Charge transfer with five strictly correlated electrons on 5 sites of a square lattice

A finite lattice model has five electrons, at most two per site. The sites are A (1,0), B (0,1), C (4,0), D (6,0), E (4,1):

    A     C   D
  B       E

The Coulomb pair energy 36/r is rounded to w = 36, 25, 18, 16, 12, 11, 9, 9, 7, 6 at squared distances r² = 1, 2, 4, 5, 9, 10, 16, 17, 25, 37. A pair on one site has w = 50. For 0 ≤ x ≤ 1 the mean occupations are ρ = A 1.6 − x, B 2 − x, C 0.4 + x, D 0.2 + x, E 0.8. A plan is a mixture of configurations (lists of occupied sites) with these means, and V(x) is the least mean repulsion of any plan.

The pair energies are
   A  B  C  D  E
A 50 25 12  7 11
B    50  9  6  9
C       50 18 36
D          50 16
E             50

Lower bounds. For a potential u on the sites, let c be the least of repulsion minus summed u over the 51 configurations. Averaging over a plan gives V(x) ≥ c + Σ u_i ρ_i(x), a line of slope u_C + u_D − u_A − u_B. Each u below is optimal at the stated x, and a configuration that attains c is in brackets.
1. At x = 0, u = (76, 73, 31, 0, 29) has c = 242 − 329 = −87 (AABBC) and Σuρ = 303.2 − 118x, so V ≥ 216.2 − 118x.
2. At x = 1, u = (0, 18, 58, 35, 41) has c = 166 − 169 = −3 (ABCCD) and Σuρ = 99 + 75x, so V ≥ 96 + 75x.
3. Lines 1 and 2 cross at x ≈ 0.62, where u = (27, 46, 43, 0, 28) has c = 210 − 205 = 5 (ABBCC) and Σuρ = 174.8 − 30x, so V ≥ 179.8 − 30x.
4. Lines 1 and 3 cross at x ≈ 0.41, where u = (49, 46, 31, 0, 28) has c = 167 − 172 = −5 (AABDE) and Σuρ = 205.2 − 64x, so V ≥ 200.2 − 64x.
5. Lines 2 and 3 cross at x ≈ 0.80, where u = (26, 45, 43, 0, 27) has c = 210 − 202 = 8 (ABBCC) and Σuρ = 170.4 − 28x, so V ≥ 178.4 − 28x.
6. Lines 1 and 4 cross at x ≈ 0.30, where u = (75, 72, 31, 0, 28) has c = 242 − 325 = −83 (AABBC) and Σuρ = 298.8 − 116x, so V ≥ 215.8 − 116x.

Upper bounds. At both ends, and wherever the highest line changes, a plan attains it:
x = 0: 0.4 AABBE + 0.2 AABBC + 0.2 ABBCE + 0.2 ABBDE costs 0.4·240 + 0.2·242 + 0.2·195 + 0.2·164 = 216.2.
Lines 1 and 6, x = 0.4/2 = 0.2: 0.4 ABBCE + 0.2 AABBC + 0.2 AABDE + 0.2 ABBDE costs 0.4·195 + 0.2·242 + 0.2·167 + 0.2·164 = 192.6.
Lines 6 and 4, x = 15.6/52 = 0.3: 0.5 ABBCE + 0.3 AABDE + 0.2 ABBCD costs 0.5·195 + 0.3·167 + 0.2·167 = 181.
Lines 4 and 3, x = 20.4/34 = 0.6: 0.6 ABCDE + 0.2 ABBCD + 0.2 ABBCE costs 0.6·149 + 0.2·167 + 0.2·195 = 161.8.
Lines 3 and 5, x = 1.4/2 = 0.7: 0.7 ABCDE + 0.1 ABBCC + 0.1 ABBCD + 0.1 BBCDE costs 0.7·149 + 0.1·210 + 0.1·167 + 0.1·168 = 158.8.
Lines 5 and 2, x = 82.4/103 = 0.8: 0.8 ABCDE + 0.2 BBCCD costs 0.8·149 + 0.2·184 = 156.
x = 1: 0.4 ABCDE + 0.2 ABCCD + 0.2 BCCDE + 0.2 BCDDE costs 0.4·149 + 0.2·166 + 0.2·207 + 0.2·184 = 171.
Mixing neighbouring plans attains it in between, so V is exact throughout. Its greatest sag below its end-to-end chord is 27.28, and relative to that the largest gap was 67% with 2 lines, 23% with 3, 0.72% with 4 and 0.71% with 5.

At a kink two potentials are optimal, so their difference stops a combination of counts n from fluctuating:
x | slope | in every optimal plan
0.2 | −118 → −116 | n(CD) = 1
0.3 | −116 → −64 | n(AB) = 3
0.6 | −64 → −30 | 6n(C) − 11n(A) = −5
0.7 | −30 → −28 | n(CD) = 2
0.8 | −28 → 75 | 62n(D) + 42n(C) + 41n(E) + n(A) = 146, and also n(D) = 1
For any bias b between −28 and 75, V(x) − bx is least at x = 0.8.